A lower bound from overlapping impurity models for pteridine in the Hubbard model

The molecule is C₆H₄N₄, with the SMILES c1cnc2ncncc2n1. Its 10 heavy atoms, numbered in that order, have one π orbital each, and the 11 bonds are 1–2–…–10, 1–10 and 4–9. The Hamiltonian is H = −t Σ hᵢⱼ + Σ εᵢnᵢ + U Σ nᵢ↑nᵢ↓, where hᵢⱼ = Σσ (c†ᵢσ cⱼσ + h.c.) hops along a bond. Here t = 1 and U = 1.5, so energies are in units of t. The site energy εᵢ is −0.5 on nitrogens 3, 5, 7 and 10, and 0 elsewhere.

We bound E₀, the lowest energy of this finite lattice model with 10 π electrons, by writing H as small impurity models plus free electrons.

Bounds are rounded outwards (lower ones down, upper ones up). Gaps and their percentages come from the printed numbers.

The Hückel levels are −2.484, −1.842, −1.583, −1.103, −0.919, 0.332, 0.910, 1.077, 1.455 and 2.158, so 10 free electrons close a shell below a gap of 1.251. The best determinant found gives −12.055 and a Lanczos vector of spin 0 over 63,504 determinants gives E₀ ≤ −12.414. The difference, 0.359, serves as the correlation energy.

Let P be the spin-summed density matrix of free electrons at a temperature τ. For τ = 0.3, the best of seven tried for single atoms, the chemical potential is −0.24 and the occupations, each rounded from its full value, are over 1.99, 1.99, 1.98, 1.89, 1.81, 0.26, 0.04, 0.02, 0.01 and under 0.01. In P, atom i is tied to just one other orbital, its bath fᵢ ∝ Σ Pᵢⱼcⱼ over j ≠ i. Since 1.5n↑n↓ = 0.75(n − 1)² + 0.75(n − 1), we take from H, for each atom, the two-orbital piece 0.75(nᵢ − 1)² − vΣσ(c†ᵢσfᵢσ + h.c.) + a(nᵢ − 1) + b(Σσ f†ᵢσfᵢσ − 1), with fᵢ normalized. What remains has no interaction, and the lowest energies of all the parts add up to a lower bound, although the fᵢ overlap. A piece's lowest energy is taken over all electron numbers. Below, fᵢ is row i of 100P, rounded and without its smallest entries; v, a and b are tuned; and the slack is the piece's mean in the trial state less its bound.

atom | fᵢ ∝ | v | a | b | energy ≥ | slack
1 | 66c₁₀ + 59c₂ − 21c₄ − 12c₈ + 10c₆ − 4c₉ + 3c₃ | 0.46 | 0.46 | 0.37 | −0.6204 | 0.027
2 | 66c₃ + 59c₁ − 21c₉ − 12c₅ + 10c₇ − 5c₈ + 4c₁₀ | 0.47 | 0.13 | 0.03 | −0.6394 | 0.028
3 | 66c₂ + 54c₄ − 26c₁₀ − 12c₆ − 5c₅ + 3c₁ | 0.35 | 0.06 | 0.32 | −0.4346 | 0.040
4 | 54c₃ + 54c₅ + 50c₉ − 21c₁ − 21c₇ + 7c₈ | 0.62 | 0.19 | 0.06 | −0.9241 | 0.026
5 | 66c₆ + 54c₄ − 26c₈ − 12c₂ − 5c₃ − 5c₇ | 0.36 | 0.08 | 0.31 | −0.4490 | 0.037
6 | 66c₅ + 60c₇ − 21c₉ − 12c₃ + 10c₁ | 0.46 | 0.29 | 0.06 | −0.6306 | 0.027
7 | 66c₈ + 60c₆ − 21c₄ − 12c₁₀ + 10c₂ − 5c₅ | 0.46 | 0.05 | 0.24 | −0.6268 | 0.027
8 | 66c₇ + 54c₉ − 26c₅ − 12c₁ + 7c₄ − 5c₂ + 3c₁₀ | 0.36 | 0.27 | 0.08 | −0.4451 | 0.040
9 | 54c₈ + 54c₁₀ + 50c₄ − 21c₂ − 21c₆ − 4c₁ | 0.63 | 0.53 | 0.44 | −0.9414 | 0.025
10 | 66c₁ + 54c₉ − 26c₃ − 12c₇ + 4c₂ + 3c₈ | 0.35 | −0.18 | −0.03 | −0.4243 | 0.041

The 10 pieces add up to at least −6.1357. H's one-body matrix less theirs has eigenvalues e = −1.875, −1.266, −1.028, −0.542, −0.539, −0.533, −0.531, −0.253, 0.149 and 0.659, and the remainder is Σ e(n − 1) over those orbitals, plus Σεᵢ + (U/2)(10 − 10) = −2. With 10 electrons Σ e(n − 1) is at least −4.742, so E₀ ≥ −2 − 4.742 − 6.1357 = −12.8777. The 10 pieces' slacks add up to 0.318, which is 69% of the 0.4637 between this and the upper bound. The pieces take so much hopping that the gap at the Fermi level shrinks from 1.251 to 0.006 in the remainder.

With P unrounded, τ sets how far the baths reach. A piece can also be a bond with its baths (orthogonalized to it and each other), any one-body terms and tuned shares of U. Each bound is found and verified in about 0.5 s for atoms and 2.5 s for bonds, and gaps are shares of the correlation energy.

τ | neighbours' share of Σ Pᵢⱼ², i ≠ j | E₀ ≥ from 10 atoms | gap | E₀ ≥ from 11 bonds | gap
0.1 | 86% | −12.903 | 136% | −12.599 | 52%
0.2 | 88% | −12.867 | 126% | −12.581 | 47%
0.3 | 90% | −12.847 | 121% | −12.566 | 42%
0.5 | 95% | −12.867 | 126% | −12.564 | 42%
0.7 | 97% | −12.971 | 155% | −12.577 | 45%
1 | 99% | −13.131 | 200% | −12.597 | 51%
2 | 99.9% | −13.340 | 258% | −12.645 | 64%

At τ = 0.5, the 14 connected triples with their baths (up to six orbitals, 55 s) give E₀ ≥ −12.467, a gap of 15%. Without baths, the bounds and gaps are −15.684 (911%) for atoms, −14.760 (653%) for bonds, −13.550 (316%) for triples and −12.778 (101%) for connected sets of four. At best, −12.467 ≤ E₀ ≤ −12.414. At other U, the best of those temperatures give:

U | best determinant | E₀ ≤ | τ | E₀ ≥ from atoms | gap | τ | E₀ ≥ from bonds | gap
0.5 | −14.5878 | −14.6268 | 0.1 | −14.6852 | 150% | 0.1 | −14.6469 | 52%
1 | −13.319 | −13.477 | 0.2 | −13.690 | 135% | 0.2 | −13.551 | 47%
2 | −10.793 | −11.439 | 0.5 | −12.097 | 102% | 0.7 | −11.657 | 34%
4 | −7.154 | −8.423 | 1 | −9.792 | 108% | 1 | −8.834 | 32%
8 | −4.703 | −5.584 | 2 | −7.012 | 162% | 2 | −5.980 | 45%